Completing the square for a quadratic potential with a 1/r⁴ core in three dimensions

(a) A particle in three dimensions has H = −∇² + V with V = r²/4 + 9/r⁴ (ħ²/2m = 1). E₀ is its lowest energy with angular momentum ℓ = 1. Bound E₀ from below by factorizing H, and from above by a trial state.
(b) As in (a), with ℓ = 2.
(c) As in (a), with ℓ = 3.

Bounds are rounded outwards (lower ones down, upper ones up). Gaps, and the percentages by which bounds miss, come from the rounded numbers as printed.

(a) Writing ψ = rYf(r), with Y a spherical harmonic, makes f a radial function in 5 dimensions, with ∇²f = f″ + 4f′/r and weight r⁴.

For real W(r), integrating ‖f′ + Wf‖² by parts gives H = A†A + U, with A = d/dr + W and U = V + div W − W², where div W = W′ + 4W/r (it is enough to treat f that vanish near r = 0). As A†A ≥ 0, E₀ ≥ inf U, and a number lies under U if the difference can be written with no negative term.

With W = ar, U = (1/4 − a²)r² + 5a + 9/r⁴, and inf U is largest near a = 0.412. For W = 2r/5,
  div W = 2 and W² = 4r²/25
  U = 9r²/100 + 2 + 9/r⁴
  r⁴(U − 223/80) = 9r⁶/100 − 63r⁴/80 + 9 = (r² − 35/6)²(9r²/100 + 21/80) + 13/192 ≥ 0
so E₀ ≥ 223/80 > 2.787.

Upper bound. The mean energy of any trial state is at least E₀. Take f = (1 − r/8)φ with φ = r^(9/2) e^(−5r/2), so that f′/φ = 5r/16 − 51/16 + 9/(2r). Averaging over the normalized φ², ⟨rⁿ⁺¹⟩/⟨rⁿ⟩ = (n + 14)/5, so ⟨1/r⁴⟩ = 125/3432, ⟨1/r³⟩ = 125/1716, ⟨1/r²⟩ = 25/156, ⟨1/r⟩ = 5/13, ⟨r⟩ = 14/5, ⟨r²⟩ = 42/5, ⟨r³⟩ = 672/25 and ⟨r⁴⟩ = 11424/125. Then
  norm = ⟨r²/64 − r/4 + 1⟩ = 21/160 − 7/10 + 1 = 69/160
  kinetic = ⟨25r²/256 − 255r/128 + 3321/256 − 459/(16r) + 81/(4r²)⟩ = 105/128 − 357/64 + 3321/256 − 2295/208 + 675/208 = 1419/3328
  potential = ⟨r⁴/256 − r³/16 + r²/4 + 9/(64r²) − 9/(4r³) + 9/r⁴⟩ = 357/1000 − 42/25 + 21/10 + 75/3328 − 375/2288 + 375/1144 = 339129/352000
and E₀ ≤ (1419/3328 + 339129/352000)/(69/160) < 3.223.

So 2.787 ≤ E₀ ≤ 3.223, a gap of 26% of the height above the bottom of the well (1.66). Numerically (uncertified) E₀ ≈ 3.2174. On the same scale the lower bound misses it by 26%, and the upper by 0.34%. In the numerical state, ⟨A†A⟩ makes up 36% of E₀ − 223/80 and ⟨U − 223/80⟩ the other 64%.

(b) Writing ψ = r²Yf(r), with Y a spherical harmonic, makes f a radial function in 7 dimensions, with ∇²f = f″ + 6f′/r and weight r⁶.

For real W(r), integrating ‖f′ + Wf‖² by parts gives H = A†A + U, with A = d/dr + W and U = V + div W − W², where div W = W′ + 6W/r (it is enough to treat f that vanish near r = 0).

With W = ar, U = (1/4 − a²)r² + 7a + 9/r⁴, and inf U is largest near a = 0.458. For W = 7r/16,
  div W = 49/16 and W² = 49r²/256
  U = 15r²/256 + 49/16 + 9/r⁴
  r⁴(U − 467/128) = 15r⁶/256 − 75r⁴/128 + 9 = (r² − 20/3)²(15r²/256 + 25/128) + 23/72 ≥ 0
so E₀ ≥ 467/128 > 3.6484.

Upper bound. Take f = φ = r^(5/4) e^(−7r²/24), so that f′/φ = 5/(4r) − 7r/12. Averaging over the normalized φ², ⟨rⁿ⁺²⟩/⟨rⁿ⟩ = 3(2n + 19)/7, so ⟨1/r⁴⟩ = 49/1485, ⟨1/r²⟩ = 7/45 and ⟨r²⟩ = 57/7. Then
  kinetic = ⟨49r²/144 − 35/24 + 25/(16r²)⟩ = 133/48 − 35/24 + 35/144 = 14/9
  potential = ⟨r²/4 + 9/r⁴⟩ = 57/28 + 49/165 = 10777/4620
and E₀ ≤ 14/9 + 10777/4620 = 53891/13860 < 3.8883.

So 3.6484 ≤ E₀ ≤ 3.8883, a gap of 10% of the height above the bottom of the well (2.32). Numerically (uncertified) E₀ ≈ 3.88266. On the same scale the lower bound misses it by 10%, and the upper by 0.24%. In the numerical state, ⟨A†A⟩ makes up 19% of E₀ − 467/128 and ⟨U − 467/128⟩ the other 81%.

(c) Writing ψ = r³Yf(r), with Y a spherical harmonic, makes f a radial function in 9 dimensions, with ∇²f = f″ + 8f′/r and weight r⁸.

For real W(r), integrating ‖f′ + Wf‖² by parts gives H = A†A + U, with A = d/dr + W and U = V + div W − W², where div W = W′ + 8W/r (it is enough to treat f that vanish near r = 0).

With W = ar, U = (1/4 − a²)r² + 9a + 9/r⁴, and inf U is largest near a = 0.478. For W = 12r/25,
  div W = 108/25 and W² = 144r²/625
  U = 49r²/2500 + 108/25 + 9/r⁴
  r⁴(U − 23/5) = 49r⁶/2500 − 7r⁴/25 + 9 = (49/2500)r²(r² − 10)² + (14/125)(r² − 35/4)² + 17/40 ≥ 0
so E₀ ≥ 23/5 = 4.6.

Upper bound. Take f = φ = r^(7/10) e^(−4r²/15), so that f′/φ = 7/(10r) − 8r/15. Averaging over the normalized φ², ⟨rⁿ⁺²⟩/⟨rⁿ⟩ = 3(5n + 52)/16, so ⟨1/r⁴⟩ = 4/189, ⟨1/r²⟩ = 8/63 and ⟨r²⟩ = 39/4. Then
  kinetic = ⟨64r²/225 − 56/75 + 49/(100r²)⟩ = 208/75 − 56/75 + 14/225 = 94/45
  potential = ⟨r²/4 + 9/r⁴⟩ = 39/16 + 4/21 = 883/336
and E₀ ≤ 94/45 + 883/336 = 23773/5040 < 4.717.

So 4.600 ≤ E₀ ≤ 4.717, a gap of 3.7% of the height above the bottom of the well (3.16). Numerically (uncertified) E₀ ≈ 4.7157. On the same scale the lower bound misses it by 3.7%, and the upper by 0.041%. In the numerical state, ⟨A†A⟩ makes up 14% of E₀ − 23/5 and ⟨U − 23/5⟩ the other 86%.